A vacancy with 18 nuclei, in a field

An electron spin 1/2 has H = 500 Sᶻ + Σ A S·I (model values, MHz) with 6 × ¹⁴N (I = 1, A = 40), 3 × ¹⁴N (I = 1, A = 6), 3 × ¹⁴N (I = 1, A = 4) and 6 × ¹¹B (I = 3/2, A = −24). Bound the lowest energy E at M = Sᶻ + Σ Iᶻ = −17/2, 1/2 and 31/2.

Bounds are rounded outwards (lower ones down, upper ones up), and the pieces' minima and the coefficients in Hψ/ψ are rounded down. Gains and percentages come from the printed bounds.

A star of bonds has no sign problem, so by Perron–Frobenius each group's total spin K is maximal in the lowest state, K = (6, 3, 3, 9). Give each a piece A S·K + βSᶻ − μm, with m = Sᶻ + Kᶻ. These sum to H − μM if Σβ = 500 + 3μ, and then E ≥ μM + the sum of their minima. Their lower Breit–Rabi levels are −A/4 − μm − ½√(A²(K+½)² + 2Aβm + β²), or AK/2 ± β/2 − μm in the stretched states m = ±(K+½). With μ = 0, β = (412, 52, 36, 0) gives E ≥ −333.506 − 35.797 − 24.516 − 108.000 = −501.819 at every M.

Barta's bound is E ≥ min Hψ/ψ for any ψ > 0, with the off-diagonal elements made negative. View a group as 2K qubits with n up, and take ψ = Π zⁿ. To the diagonal energy, flip-flops add −Σ|A|z(2K − n)/2 with the electron up, and −Σ|A|n/(2z) with it down.

M = −17/2. The basis state Sᶻ = −1/2, Kᶻ = (6, −2, −3, −9) gives E ≤ −(500 + 40×6 − 6×2 − 4×3 + 24×9)/2 = −466. With μ = −4 the minima are:
  A = 40, β = 458, at m = 11/2: −10 + 22 − ½√(260² + 201520 + 458²) ≥ −334.008
  A = 6, β = 68, at m = −7/2 (stretched): 9 − 34 − 14 ≥ −39.000
  A = 4, β = 20, at m = −7/2 (stretched): 6 − 10 − 14 ≥ −18.000
  A = −24, β = −58, at m = −19/2 (stretched): −108 + 29 − 38 ≥ −117.000
So E ≥ −334.008 − 39.000 − 18.000 − 117.000 + 34 = −474.008. With z = (2.4, 0.69, 0.37, 0.62), Hψ/ψ is at least:
  electron up, Σn = 12: −503.78 + 68n₁ + 5.07n₂ + 2.74n₃ − 4.56n₄, least at (0, 0, 0, 12): −558.5
  electron down, Σn = 13: −223 − 28.334n₁ − 7.348n₂ − 7.406n₃ − 7.355n₄, least at (12, 0, 1, 0): −570.414
So E ≥ −570.414 by Barta. Diagonalizing 734 states certifies [−471.9982, −471.9981], with ⟨Kᶻ⟩ ≈ (5.96, −2.00, −2.99, −8.97).

M = 1/2. The basis state Sᶻ = −1/2, Kᶻ = (6, 3, 1, −9) gives E ≤ −(500 + 40×6 + 6×3 + 4×1 + 24×9)/2 = −489. With μ = −2 the minima are:
  A = 40, β = 409, at m = 11/2: −10 + 11 − ½√(260² + 179960 + 409²) ≥ −321.041
  A = 6, β = 53, at m = 5/2: −1.5 + 5 − ½√(21² + 1590 + 53²) ≥ −31.286
  A = 4, β = 65, at m = −1/2: −1 − 1 − ½√(14² − 260 + 65²) ≥ −34.253
  A = −24, β = −33, at m = −17/2: 6 − 17 − ½√(228² − 13464 + 33²) ≥ −110.511
So E ≥ −321.041 − 31.286 − 34.253 − 110.511 − 1 = −498.091. With z = (2.3, 2.3, 2.7, 1), Hψ/ψ is at least:
  electron up, Σn = 21: −618.8 + 66n₁ + 9.9n₂ + 7.4n₃, least at (0, 0, 3, 18): −596.6
  electron down, Σn = 22: −223 − 28.696n₁ − 4.305n₂ − 2.741n₃, least at (12, 6, 4, 0): −604.146
So E ≥ −604.146 by Barta. Diagonalizing 1230 states certifies [−494.6986, −494.6985], with ⟨Kᶻ⟩ ≈ (5.97, 2.99, 1.01, −8.97).

M = 31/2. The basis state Sᶻ = −1/2, Kᶻ = (6, 3, 3, 4) gives E ≤ −(500 + 40×6 + 6×3 + 4×3 − 24×4)/2 = −337. With μ = 13 the minima are:
  A = 40, β = 39, at m = 11/2: −10 − 71.5 − ½√(260² + 17160 + 39²) ≥ −228.369
  A = 6, β = 13, at m = 5/2: −1.5 − 32.5 − ½√(21² + 390 + 13²) ≥ −49.812
  A = 4, β = 8, at m = 5/2: −1 − 32.5 − ½√(14² + 160 + 8²) ≥ −43.747
  A = −24, β = 479, at m = 7/2: 6 − 45.5 − ½√(228² − 80472 + 479²) ≥ −263.639
So E ≥ −228.369 − 49.812 − 43.747 − 263.639 + 201.5 = −384.067. With z = (4.675, 36.83, 55.75, 10.46), Hψ/ψ is at least:
  electron up, Σn = 36: −4490.3 + 113.5n₁ + 113.49n₂ + 113.5n₃ + 113.52n₄, least at (12, 6, 6, 12): −404.12
  electron down, Σn = 37: −223 − 24.279n₁ − 3.082n₂ − 2.036n₃ + 10.852n₄, least at (12, 6, 6, 13): −403.98
So E ≥ −404.12 by Barta. Diagonalizing 140 states certifies [−363.936, −363.935], with ⟨Kᶻ⟩ ≈ (5.84, 2.99, 3.00, 4.13).

Each bound's distance from the upper end of E's enclosure, relative to that end's gain below the basis state. The last two bounds optimize a log ψ that is quadratic in the n's:
M | gain | pieces | Barta | quadratic, lower | quadratic, upper
−17/2 | 5.9981 | 34% | 1641% | −475.57 (60%) | −471.9904 (0.13%)
1/2 | 5.6985 | 60% | 1921% | −498.21 (62%) | −494.6935 (0.088%)
31/2 | 26.935 | 75% | 149% | −369.92 (22%) | −363.865 (0.26%)